Which occupied and virtual blocks of T1 and T2 matter: 7 electrons in 6 orbitals of CH₂=CH···H···CH₂OH with H1 2.37 Å from C2 and 1.10 Å from C7

The reacting complex CH₂=CH···H···CH₂OH, with H1 2.37 Å from C2 and 1.10 Å from C7, in a straight line. We keep 7 electrons in 6 localized ROHF/6-31G* orbitals of the doublet, and freeze the other 26. Filled in the mean field: 1 = σ(C7–H10), 2 = σ(H1–C7), 3 = p(O). Half filled: 4 = sp(C2). Empty: 5 = σ*(C7–H10), 6 = σ*(H1–C7).

H = Σ h_pq E_pq + ½ Σ (pq|rs)(E_pq E_rs − δ_qr E_ps), where E_pq = a_p†a_q + b_p†b_q, and a and b annihilate up and down electrons. Our bounds are for this finite model, defined by these rounded integrals, with h_pq = h_qp, (pq|rs) = (qp|rs) = (rs|pq) and all others zero. Repulsion integrals under 10 were replaced by their mean field. All energies are in millihartree.
h11 = −2885, h22 = −2957, h33 = −2529, h44 = −1511, h55 = −2029, h66 = −2076, h12 = −148, h13 = 48, h14 = 4, h15 = −270, h16 = 61, h23 = −47, h24 = 96, h25 = −40, h26 = 209, h34 = −12, h35 = 9, h36 = 13, h45 = 3, h46 = −141, h56 = −21
(11|11) = 699, (11|22) = 404, (11|33) = 284, (11|44) = 157, (11|55) = 635, (11|66) = 412, (22|22) = 696, (22|33) = 284, (22|44) = 233, (22|55) = 414, (22|66) = 636, (33|33) = 761, (33|44) = 140, (33|55) = 294, (33|66) = 292, (44|44) = 591, (44|55) = 157, (44|66) = 245, (55|55) = 628, (55|66) = 421, (66|66) = 632
(12|12) = 16, (15|15) = 156, (16|16) = 20, (25|25) = 20, (26|26) = 156, (46|46) = 12, (56|56) = 21
(11|12) = 20, (11|13) = 10, (11|24) = −27, (11|25) = 30, (11|26) = −91, (11|35) = −23, (11|36) = −11, (11|46) = 28, (22|12) = 19, (22|15) = 94, (22|16) = −31, (22|23) = −10, (22|24) = −41, (22|35) = −10, (22|36) = −23, (22|46) = 32, (33|15) = 42, (33|24) = −14, (33|25) = −10, (33|26) = −40, (33|34) = 16, (33|35) = 47, (33|36) = 45, (33|46) = 18, (33|56) = 18, (44|15) = 12, (44|24) = 28, (44|26) = 39, (44|46) = −49, (55|12) = 12, (55|24) = −28, (55|25) = 21, (55|26) = −97, (55|35) = −23, (55|36) = −10, (55|46) = 29, (66|12) = 12, (66|15) = 100, (66|16) = −22, (66|24) = −32, (66|26) = 15, (66|36) = −24, (66|46) = 30
(12|16) = −15, (12|25) = 15, (12|56) = −14, (13|15) = −11, (15|24) = −10, (15|26) = −40, (16|25) = −13, (16|56) = 17, (23|26) = −11, (24|26) = 14, (25|56) = −18, (26|46) = −12

We want the energy E of the lowest doublet to within 0.4, using only some blocks of the three-index conditions. A block takes each factor from one class of the mean field's orbitals: occupied (o), {1,2,3}; singly occupied (s), {4}; virtual (v), {5,6}. The variational 2-RDM (two-electron reduced density matrix) lower bound, or bootstrap, is a semidefinite program. Its unknowns are the one- and two-body moments (expectation values), and it minimizes ⟨H⟩ under conditions that the true state meets. The moments that it finds, the minimizer, need not be those of any state. They can be taken real, and averaged over spin rotations. For an open shell, averaging over rotations makes the program smaller but the bound weaker. We start with the sum rules ⟨N⟩ = 7, ⟨E_pq N⟩ = 7⟨E_pq⟩ and ⟨S²⟩ = ¾, and with ⟨O†O⟩ ≥ 0 for every O that removes two electrons (the P condition), adds two (Q) or moves one (G). At each step we try further conditions, shortlist them, and from that list keep the cheapest that meets the target, or else the cheapest that gains at least three quarters as much as the best. A new block can be a matrix of its own, or share one with other blocks, which adds the entries between them. If it joins the last matrix that we kept, we count only the rise in cost.

For orbital 1, say, α1 = a1†a1, β1 = b1†b1, α1′ = 1 − α1, n1 = E11, m1 = 2 − n1, q1 = n1 − 1, S1 is its spin, and z1, s1 and d1 project on zero, single and double occupation. A configuration lists the number of electrons in each orbital. The upper bound comes from a truncated configuration-interaction (CI) trial state, here CISD (up to two electrons moved from 222100), at −11211.612. Its main configurations, with their weights rounded down, are 222100 98.2%, 022120 0.78%, 202102 0.74%, 112111 0.10%. We build several such states with the help of full CI, which is affordable here, and pick one with a small error. Full CI also guides the search, by showing how much is left to gain. Numbers are computed in floating point unless they are called proved. Proved bounds are rounded outwards. Unproved energies and gains can be off by 1 in their last digit, as we round them so that they add up. Working uses the printed numbers, an expectation value given without working uses the unrounded moments, and a 0 may be a small number rounded.

Step 1. P, Q and G give −11213.251, which leaves a gap of 1.639. We show a few of the moments, rounded, in units of 10⁻⁴. We mostly pick ones that differ a lot from the trial state's, or that a test below depends on.
moment | meaning | trial state | minimizer
d5 | σ*(C7–H10) doubly occupied | 80 | 88
n5n6 | electrons in σ*(C7–H10) times electrons in σ*(H1–C7) | 11 | 51
S1·S4 | spin correlation of σ(C7–H10) and sp(C2) | 0 | 36
S2·S4 | spin correlation of σ(H1–C7) and sp(C2) | 0 | −71
S4·S5 | spin correlation of sp(C2) and σ*(C7–H10) | 0 | 43
E51² | a pair from σ(C7–H10) to σ*(C7–H10) | −1754 | −1846
E62² | a pair from σ(H1–C7) to σ*(H1–C7) | −1716 | −1812
Against the trial state, the minimizer changes the terms of H that move no electrons by +2.63. Among the others, it saves most on moving a pair from σ(H1–C7) to σ*(H1–C7) (−1.49), then a pair from σ(C7–H10) to σ*(C7–H10) (−1.43).

To find the numbered tests, we scan thousands of simple three-index inequalities at the minimizer, and pick a few that it breaks, favouring short ones with a large estimated gain.

Erdahl's T2 condition is ⟨O†O + OO†⟩ ≥ 0 for any sum O of products of a creator followed by two annihilators. The three-body terms cancel.
(1) This tests the spins and occupations of σ(C7–H10), sp(C2) and σ*(C7–H10) with the T2 operators u = b1†a1b4 and v = b5†b4a5, writing (u,v) for ⟨u†v + vu†⟩.
(u,u) = ⟨α1β1′β4 + α1′β1β4′⟩ = ⟨½ m1 − z1 − ⅔ S1·S4⟩ = ½(187) − 88 − ⅔(36) = −18.5, which is already impossible
(v,v) = ⟨β4α5β5′ + β4′α5′β5⟩ = ⟨½ n5 − d5 − ⅔ S4·S5⟩ = ½(185) − 88 − ⅔(43) ≈ −24.2, which is already impossible
(u,v) = ⟨a1†b5†b1a5⟩ = ⟨−⅔ S1·S5⟩ = −⅔(−5) ≈ 3.3
For O = u − v, (O,O) = −18.5 + (−24.2) − 2(3.3) ≈ −49, which is impossible. The trial state gives 5.5.

(2) This tests the spins and occupations of sp(C2) and σ*(C7–H10) with the T2 operators u = E54a5 and v = n5a4.
(u,u) = ⟨n5 − d5 − 2 S4·S5⟩ = 185 − 88 − 2(43) = 11
(v,v) = ⟨n5 + 2 d5⟩ = 185 + 2(88) = 361
(u,v) = ⟨−½ n5 − d5⟩ = −½(185) − 88 = −180.5
For O = 2u + v, (O,O) = 4(11) + 361 + 4(−180.5) = −317, which is impossible. The trial state gives 35.

T1 is like T2, but for products of three annihilators.
A condition's cost is its number of Lagrange multipliers: one for an equation or inequality, and r(r + 1)/2 for each spin block with r rows, which makes 2034 for P, Q and G. Its least eigenvalue is that of its matrix at the current minimizer, in the moments' units, with a row for each distinct product of operators. Its gain is the rise in the bound when we add it and solve again.
condition | cost | least eigenvalue | gain
T1 on ooo | 37 | 9824 | 0.000
T1 on oos | 51 | 4873 | 0.000
T1 on oov | 192 | −8.9 | 0.399
T1 on oss | 6 | 5.2 | 0.000
T1 on osv | 99 | −54 | 0.107
T1 on ovv | 84 | −8.1 | 0.273
T1 on ssv | 3 | 0.11 | 0.000
T1 on svv | 11 | 4872 | 0.000
T1 on vvv | 3 | 9838 | 0.000
T2 on o†oo | 423 | −0.92 | 0.001
T2 on o†os | 216 | −44 | 0.056
T2 on o†ov | 837 | −10 | 0.351
T2 on o†ss | 6 | 0.32 | 0.000
T2 on o†sv | 99 | 4857 | 0.000
T2 on o†vv | 84 | 9827 | 0.000
T2 on s†oo | 51 | 4868 | 0.000
T2 on s†os | 27 | 4946 | 0.000
T2 on s†ov | 99 | −51 | 0.087
T2 on s†ss | 1 | 5003 | 0.000
T2 on s†sv | 13 | 4934 | 0.000
T2 on s†vv | 11 | 4883 | 0.000
T2 on v†oo | 192 | 9821 | 0.000
T2 on v†os | 99 | 4864 | 0.000
T2 on v†ov | 378 | −12 | 0.558
T2 on v†ss | 3 | 11 | 0.000
T2 on v†sv | 46 | −55 | 0.040
T2 on v†vv | 39 | −1.0 | 0.001
We keep T2 on v†ov, and the gap falls to 1.081.

Step 2.
moment | meaning | trial state | minimizer
m2n6 | holes in σ(H1–C7) times electrons in σ*(H1–C7) | 317 | 340
S1·S4 | spin correlation of σ(C7–H10) and sp(C2) | 0 | 34
S2·S4 | spin correlation of σ(H1–C7) and sp(C2) | 0 | −75
S4·S5 | spin correlation of sp(C2) and σ*(C7–H10) | 0 | 35
E51² | a pair from σ(C7–H10) to σ*(C7–H10) | −1754 | −1811

(3) This tests the spins and occupations of σ(C7–H10), sp(C2) and σ*(C7–H10) with the T2 operators u = E41a5, v = E45a1 and w = E46a1.
(u,u) = ⟨½ m1 + ½ n5 + ½ m1q4 − ½ m1n5 − ½ q4n5 − 2 S1·S4⟩ = −57, which is already impossible
(v,v) = ⟨½ m1 + ½ n5 + ½ m1q4 − ½ m1n5 − ½ q4n5 − 2 S4·S5⟩ = −59, which is already impossible
(w,w) = ⟨½ m1 + ½ n6 + ½ m1q4 − ½ m1n6 − ½ q4n6 − 2 S4·S6⟩ = 157
(u,v) = ⟨−¼ m1 − ¼ n5 − ¼ m1q4 + ¼ m1n5 + ¼ q4n5 + S1·S4 − S1·S5 + S4·S5⟩ = 69
(u,w) = ⟨−½ E65 + ½ E61E15 − ½ E45E64⟩ = 12
(v,w) = ⟨E65 − ½ E65m1 + E45E64⟩ = −25
For O = 4u − 4v − w, (O,O) = 16(−57) + 16(−59) + 157 − 32(69) − 8(12) + 8(−25) = −4203, which is impossible. The trial state gives 393.

(4) This tests the amplitude for moving two electrons from σ(C7–H10) and σ*(C7–H10) to sp(C2) and σ*(H1–C7) with the T1 operators u = a2a4a6 and v = a1a2a5.
(u,u) = ⟨α2α4α6 + α2′α4′α6′⟩ = ⟨¼ m2 + ¼ n6 − ¼ m2q4 − ¼ m2n6 + ¼ q4n6 + ⅓ S2·S4 + ⅓ S2·S6 + ⅓ S4·S6⟩ = ¼(180) + ¼(178) − ¼(19) − ¼(340) + ¼(12) + ⅓(−75) + ⅓(−5) + ⅓(6) ≈ −21.9, which is already impossible
(v,v) = ⟨α1α2α5 + α1′α2′α5′⟩ = ⟨½ n5 + ¼ m1m2 − ¼ m1n5 − ¼ m2n5 + ⅓ S1·S2 + ⅓ S1·S5 + ⅓ S2·S5⟩ = ½(183) + ¼(46) − ¼(349) − ¼(36) + ⅓(−2) + ⅓(−6) + ⅓(2) = 4.75
(u,v) = ⟨−a4†a6†a5a1⟩ = ⟨−⅙ E41E65 + ⅙ E61E45⟩ = −⅙(16) + ⅙(−1) ≈ −2.8
For O = 5u + v, (O,O) = 25(−21.9) + 4.75 + 10(−2.8) ≈ −571, which is impossible. The trial state gives 52.

From here on we list a block on its own only if its least eigenvalue is negative, and among the six lowest for single blocks. We try only a few shared matrices: up to five that add a block to the last matrix that we kept and, from step 3, up to two that pair new blocks of the other type, T1 or T2. Where there are more to choose from, we compare their least eigenvalues, and favour low ones. We solve with 31 conditions, and list 11.
condition | cost | least eigenvalue | gain
T1 on osv | 99 | −46 | 0.115
T1 on ovv | 84 | −7.0 | 0.137
T2 on o†os | 216 | −45 | 0.059
T2 on o†ov | 837 | −8.3 | 0.194
T2 on s†ov | 99 | −43 | 0.083
T2 on v†sv | 46 | −43 | 0.039
T2 on v†ov and o†oo in one matrix | 1179 | −10 | 0.248
T2 on v†ov and o†os in one matrix | 756 | −45 | 0.077
T2 on v†ov and o†ov in one matrix | 1917 | −8.5 | 0.286
T2 on v†ov and s†ov in one matrix | 459 | −44 | 0.158
T2 on v†ov and v†sv in one matrix | 286 | −43 | 0.063
We keep T2 on v†ov and o†oo in one matrix, and the gap falls to 0.833.

Step 3.
moment | meaning | trial state | minimizer
m2n6 | holes in σ(H1–C7) times electrons in σ*(H1–C7) | 317 | 335
S1·S4 | spin correlation of σ(C7–H10) and sp(C2) | 0 | 37
S2·S4 | spin correlation of σ(H1–C7) and sp(C2) | 0 | −75
S4·S5 | spin correlation of sp(C2) and σ*(C7–H10) | 0 | 40
E51² | a pair from σ(C7–H10) to σ*(C7–H10) | −1754 | −1805

(5) This tests the amplitude for moving two electrons from σ(C7–H10) and σ*(C7–H10) to sp(C2) and σ*(H1–C7) with the T1 operators u = a2a4a6, v = a1a2a5 and w = a1a5a6.
(u,u) = ⟨α2α4α6 + α2′α4′α6′⟩ = ⟨¼ m2 + ¼ n6 − ¼ m2q4 − ¼ m2n6 + ¼ q4n6 + ⅓ S2·S4 + ⅓ S2·S6 + ⅓ S4·S6⟩ = −24, which is already impossible
(v,v) = ⟨α1α2α5 + α1′α2′α5′⟩ = ⟨½ n5 + ¼ m1m2 − ¼ m1n5 − ¼ m2n5 + ⅓ S1·S2 + ⅓ S1·S5 + ⅓ S2·S5⟩ = 2
(w,w) = ⟨α1α5α6 + α1′α5′α6′⟩ = ⟨½ m1 − ¼ m1n5 − ¼ m1n6 + ¼ n5n6 + ⅓ S1·S5 + ⅓ S1·S6 + ⅓ S5·S6⟩ = 0
(u,v) = ⟨−a4†a6†a5a1⟩ = ⟨−⅙ E41E65 + ⅙ E61E45⟩ = −4
(u,w) = ⟨a1†a5†a4a2⟩ = ⟨⅙ E12E54 − ⅙ E52E14⟩ = −4
(v,w) = ⟨a6†a2α1′ − a6†a2α5⟩ = ⟨⅙ E62m1 − ⅙ E62n5 + ⅙ E61E12 + ⅙ E52E65⟩ = 0
For O = 4u + v + w, (O,O) = 16(−24) + 2 + 0 + 8(−4) + 8(−4) + 2(0) = −446, which is impossible. The trial state gives 34.

(6) This tests a diagonal element of T2 on σ(C7–H10), sp(C2) and σ*(C7–H10), with u = E41a5.
(u,u) = ⟨½ m1 + ½ n5 + ½ m1q4 − ½ m1n5 − ½ q4n5 − 2 S1·S4⟩ = ½(183) + ½(182) + ½(8) − ½(346) − ½(4) − 2(37) = −62.5, which is impossible. The trial state gives 8.5.

We solve with 32 conditions, and list 13.
condition | cost | least eigenvalue | gain
T1 on osv | 99 | −50 | 0.108
T1 on ovv | 84 | −0.49 | 0.001
T2 on o†os | 216 | −43 | 0.062
T2 on o†ov | 837 | −0.80 | 0.005
T2 on s†ov | 99 | −48 | 0.095
T2 on v†sv | 46 | −48 | 0.048
T2 on v†ov, o†oo and o†os in one matrix | 1323 | −45 | 0.099
T2 on v†ov, o†oo and o†ov in one matrix | 3051 | −3.5 | 0.108
T2 on v†ov, o†oo and o†sv in one matrix | 837 | −1.8 | 0.066
T2 on v†ov, o†oo and s†ov in one matrix | 837 | −50 | 0.156
T2 on v†ov, o†oo and v†sv in one matrix | 538 | −49 | 0.073
T1 on osv and svv in one matrix | 164 | −53 | 0.145
T1 on osv and ssv in one matrix | 126 | −51 | 0.116
The last addition has cut the gain of T1 on ovv from 0.137 to 0.001. We keep T1 on osv and svv in one matrix, and the gap falls to 0.688.

Step 4.
moment | meaning | trial state | minimizer
m1m2 | holes in σ(C7–H10) times holes in σ(H1–C7) | 13 | 34
m2n5 | holes in σ(H1–C7) times electrons in σ*(C7–H10) | 15 | 32
E51² | a pair from σ(C7–H10) to σ*(C7–H10) | −1754 | −1793
E62² | a pair from σ(H1–C7) to σ*(H1–C7) | −1716 | −1757
E12E54 | electrons from σ(H1–C7) to σ(C7–H10) and from sp(C2) to σ*(C7–H10) | 1 | −27
Against the trial state, the minimizer changes the terms of H that move no electrons by +1.76. Among the others, it saves most on moving a pair from σ(H1–C7) to σ*(H1–C7) (−0.63), then a pair from σ(C7–H10) to σ*(C7–H10) (−0.60), then two electrons from σ(C7–H10) and σ(H1–C7) to σ*(C7–H10) and σ*(H1–C7) (−0.24).

(7) This tests the amplitude for moving two electrons from σ(H1–C7) and sp(C2) to σ(C7–H10) and σ*(C7–H10) with the T2 operators u = a1†a2a6, v = b2†a1b5 and w = b2†a2b4.
(u,u) = ⟨α1′α2α6 + α1α2′α6′⟩ = ⟨½ m2 − ¼ m1m2 + ¼ m1n6 − ¼ m2n6 − ⅓ S1·S2 − ⅓ S1·S6 + ⅓ S2·S6⟩ = ½(178) − ¼(34) + ¼(31) − ¼(335) − ⅓(−7) − ⅓(3) + ⅓(−5) ≈ 4.2
(v,v) = ⟨α1β2′β5 + α1′β2β5′⟩ = ⟨½ m1 − ¼ m1m2 − ¼ m1n5 + ¼ m2n5 + ⅓ S1·S2 − ⅓ S1·S5 − ⅓ S2·S5⟩ = ½(181) − ¼(34) − ¼(342) + ¼(32) + ⅓(−7) − ⅓(−6) − ⅓(3) ≈ 3.2
(w,w) = ⟨α2β2′β4 + α2′β2β4′⟩ = ⟨½ m2 − z2 − ⅔ S2·S4⟩ = ½(178) − 82 − ⅔(0) = 7
(u,v) = 0
(u,w) = ⟨a6†b2†b4a1⟩ = ⟨⅙ E21E64 + ⅓ E61E24⟩ = ⅙(16) + ⅓(13) = 7
(v,w) = ⟨a1†b5†b4a2⟩ = ⟨⅓ E12E54 + ⅙ E52E14⟩ = ⅓(−27) + ⅙(−4) ≈ −9.7
For O = u − v − w, (O,O) = 4.2 + 3.2 + 7 − 2(0) − 2(7) + 2(−9.7) = −19, which is impossible. The trial state gives 15.7.

We solve with 30 conditions, and list 10.
condition | cost | least eigenvalue | gain
T1 on oov | 192 | −0.41 | 0.004
T1 on ovv | 84 | −1.0 | 0.006
T2 on o†ov | 837 | −1.0 | 0.008
T1 on osv, svv and oos in one matrix | 216 | −0.35 | 0.006
T1 on osv, svv and oov in one matrix | 522 | −7.0 | 0.054
T1 on osv, svv and oss in one matrix | 54 | −9.6 | 0.049
T1 on osv, svv and ovv in one matrix | 297 | −17 | 0.068
T1 on osv, svv and ssv in one matrix | 35 | −4.4 | 0.006
T2 on o†os and o†ov in one matrix | 1863 | −13 | 0.029
T2 on o†ov and v†sv in one matrix | 1243 | −8.5 | 0.025
We keep T1 on osv, svv and ovv in one matrix, and the gap falls to 0.620.

Step 5.
moment | meaning | trial state | minimizer
m1n5 | holes in σ(C7–H10) times electrons in σ*(C7–H10) | 326 | 342
m2n5 | holes in σ(H1–C7) times electrons in σ*(C7–H10) | 15 | 29
n5n6 | electrons in σ*(C7–H10) times electrons in σ*(H1–C7) | 11 | 25
E51² | a pair from σ(C7–H10) to σ*(C7–H10) | −1754 | −1792
E62² | a pair from σ(H1–C7) to σ*(H1–C7) | −1716 | −1753

(8) This tests the amplitude for moving a pair from σ*(C7–H10) to σ*(H1–C7) with the T2 operators u = b6†a1a5, v = b2†a1a5 and w = b5†a1a6.
(u,u) = ⟨α1α5β6′ + α1′α5′β6⟩ = ⟨½ n5 − ¼ m1n5 + ¼ m1n6 − ¼ n5n6 + ⅓ S1·S5 + ⅓ S1·S6 + ⅓ S5·S6⟩ = ½(180) − ¼(342) + ¼(27) − ¼(25) + ⅓(−6) + ⅓(3) + ⅓(−7) ≈ 1.7
(v,v) = ⟨α1β2′α5 + α1′β2α5′⟩ = ⟨½ m1 − ¼ m1m2 − ¼ m1n5 + ¼ m2n5 + ⅓ S1·S2 + ⅓ S1·S5 + ⅓ S2·S5⟩ = ½(181) − ¼(26) − ¼(342) + ¼(29) + ⅓(−7) + ⅓(−6) + ⅓(3) ≈ 2.4
(w,w) = ⟨α1β5′α6 + α1′β5α6′⟩ = ⟨½ n6 + ¼ m1n5 − ¼ m1n6 − ¼ n5n6 + ⅓ S1·S5 + ⅓ S1·S6 + ⅓ S5·S6⟩ = ½(175) + ¼(342) − ¼(27) − ¼(25) + ⅓(−6) + ⅓(3) + ⅓(−7) ≈ 157
(u,v) = ⟨b6†b2α1′ − b6†b2α5⟩ = ⟨⅓ E62m1 − ⅓ E62n5 − ⅙ E61E12 − ⅙ E52E65⟩ = ⅓(3) − ⅓(5) − ⅙(3) − ⅙(0) ≈ −1.2
(u,w) = ⟨−a6†b6†b5a5⟩ = ⟨−½ E65²⟩ = −½(31) = −15.5
(v,w) = ⟨−a5†b5†b2a6⟩ = ⟨−½ E52E56⟩ = −½(1) = −0.5
For O = 10u + 5v + w, (O,O) = 100(1.7) + 25(2.4) + 157 + 100(−1.2) + 20(−15.5) + 10(−0.5) = −48, which is impossible. The trial state gives 98.

We solve with 29 conditions, and list 8.
condition | cost | least eigenvalue | gain
T1 on oov | 192 | −0.48 | 0.005
T1 on osv, svv, ovv and ooo in one matrix | 271 | −0.53 | 0.009
T1 on osv, svv, ovv and oos in one matrix | 333 | −1.4 | 0.016
T1 on osv, svv, ovv and oov in one matrix | 756 | −5.8 | 0.113
T1 on osv, svv, ovv and oss in one matrix | 90 | −1.3 | 0.016
T1 on osv, svv, ovv and ssv in one matrix | 59 | −3.4 | 0.007
T2 on o†ov and s†ov in one matrix | 1476 | −4.8 | 0.004
T2 on o†os and o†ss in one matrix | 276 | −0.53 | 0.000
We keep T1 on osv, svv, ovv and oov in one matrix, and the gap falls to 0.507.

Step 6. The unit is now 10⁻⁶.
moment | meaning | trial state | minimizer
m2n5 | holes in σ(H1–C7) times electrons in σ*(C7–H10) | 1537 | 2391
m2n6 | holes in σ(H1–C7) times electrons in σ*(H1–C7) | 31676 | 33059
n5n6 | electrons in σ*(C7–H10) times electrons in σ*(H1–C7) | 1091 | 1945
E62² | a pair from σ(H1–C7) to σ*(H1–C7) | −171624 | −175480
E64m4 | an electron from sp(C2) to σ*(H1–C7), times holes in sp(C2) | −2487 | −3163

(9) This tests the amplitude for moving two electrons from σ(C7–H10) and σ*(C7–H10) to σ(H1–C7) and σ*(H1–C7) with the T1 operators u = a2b4a6, v = a1b4a5 and w = a2a4b4.
(u,u) = ⟨α2β4α6 + α2′β4′α6′⟩ = ⟨¼ m2 + ¼ n6 − ¼ m2q4 − ¼ m2n6 + ¼ q4n6 − ⅓ S2·S4 + ⅓ S2·S6 − ⅓ S4·S6⟩ = 188
(v,v) = ⟨α1β4α5 + α1′β4′α5′⟩ = ⟨¼ m1 + ¼ n5 − ¼ m1q4 − ¼ m1n5 + ¼ q4n5 − ⅓ S1·S4 + ⅓ S1·S5 − ⅓ S4·S5⟩ = 219
(w,w) = ⟨α2α4β4 + α2′α4′β4′⟩ = ⟨½ + ½ q4 − ½ s4 − ½ m2q4⟩ = 353
(u,v) = ⟨a2†a6†a5a1⟩ = ⟨⅙ E21E65 − ⅙ E61E25⟩ = 173
(u,w) = ⟨a6†a4α2′ − a6†a4β4⟩ = ⟨−½ E64 + ½ E64m4 + ⅙ E64m2 + ⅙ E62E24⟩ = −174
(v,w) = ⟨−a1†a5†a4a2⟩ = ⟨−⅙ E12E54 + ⅙ E52E14⟩ = −2
For O = 5u − 4v + 2w, (O,O) = 25(188) + 16(219) + 4(353) − 40(173) + 20(−174) − 16(−2) = −752, which is impossible. The trial state gives 2010.

We solve with 28 conditions, and list 7.
condition | cost | least eigenvalue | gain
T1 on osv, svv, ovv, oov and ooo in one matrix | 421 | −48 | 0.022
T1 on osv, svv, ovv, oov and oos in one matrix | 513 | −84 | 0.019
T1 on osv, svv, ovv, oov and oss in one matrix | 144 | −120 | 0.016
T1 on osv, svv, ovv, oov and ssv in one matrix | 95 | −44 | 0.004
T1 on osv, svv, ovv, oov and vvv in one matrix | 95 | −97 | 0.021
T2 on o†ov and v†oo in one matrix | 1785 | −44 | 0.012
T2 on o†ov and v†os in one matrix | 1476 | −29 | 0.002
We keep T1 on osv, svv, ovv, oov and vvv in one matrix, and the gap falls to 0.486.

Step 7. The unit is now 10⁻⁵.
moment | meaning | trial state | minimizer
m1 | holes in σ(C7–H10) | 1713 | 1789
m1m2 | holes in σ(C7–H10) times holes in σ(H1–C7) | 128 | 204
n5n6 | electrons in σ*(C7–H10) times electrons in σ*(H1–C7) | 109 | 181
E51² | a pair from σ(C7–H10) to σ*(C7–H10) | −17544 | −17917
E62² | a pair from σ(H1–C7) to σ*(H1–C7) | −17162 | −17535
Against the trial state, the minimizer changes the terms of H that move no electrons by +1.31. Among the others, it saves most on moving a pair from σ(C7–H10) to σ*(C7–H10) (−0.58), then a pair from σ(H1–C7) to σ*(H1–C7) (−0.58), then two electrons from σ(C7–H10) and σ(H1–C7) to σ*(C7–H10) and σ*(H1–C7) (−0.23).

We solve with 26 conditions, and list 7.
condition | cost | least eigenvalue | gain
T2 on o†ov | 837 | −0.13 | 0.000
T1 on osv, svv, ovv, oov, vvv and ooo in one matrix | 437 | −5.4 | 0.022
T1 on osv, svv, ovv, oov, vvv and oos in one matrix | 531 | −9.5 | 0.024
T1 on osv, svv, ovv, oov, vvv and oss in one matrix | 150 | −12 | 0.016
T1 on osv, svv, ovv, oov, vvv and ssv in one matrix | 99 | −3.9 | 0.004
T2 on o†ov and v†os in one matrix | 1476 | −5.4 | 0.007
T2 on o†ov and v†oo in one matrix | 1785 | −4.7 | 0.008
We keep T1 on osv, svv, ovv, oov, vvv and ooo in one matrix, and the gap falls to 0.464.

We stop here, at our limit of seven steps.

T2′ extends T2 by letting each of its two squares add its own single annihilators, on any of the same orbitals, to O.
These seven additions cost 3306, and fall short of the target. Leaving out each matrix in turn would lose 0.001 and 0.369. For comparison, P, Q and G would leave 0.402 with all of T1 at a cost of 2695, or 0.284 with all of T2′ at a cost of 30201.

For the member of the multiplet with Sz = S, which S₊ annihilates, instead of the average over rotations, P, Q and G alone would cost 5772 and leave an energy gap of 1.363.

For the conditions that we kept, the Lagrange multipliers write H as a constant plus terms with nonnegative expectation values (a sum-of-squares certificate, too long to print). Rounding them and the trial state, checking in exact arithmetic and rounding the result outwards proves −11212.076 ≤ E ≤ −11211.611.
Evaluating the certificate in the trial state shows where the remaining gap is, rounded so as to add up: 0.044 in P, 0.037 in Q, 0.296 in G, 0.008 in T2 on v†ov and o†oo in one matrix and 0.079 in T1 on osv, svv, ovv, oov, vvv and ooo in one matrix. Full CI gives −11211.885, so 0.273 of the gap is the trial state's own error.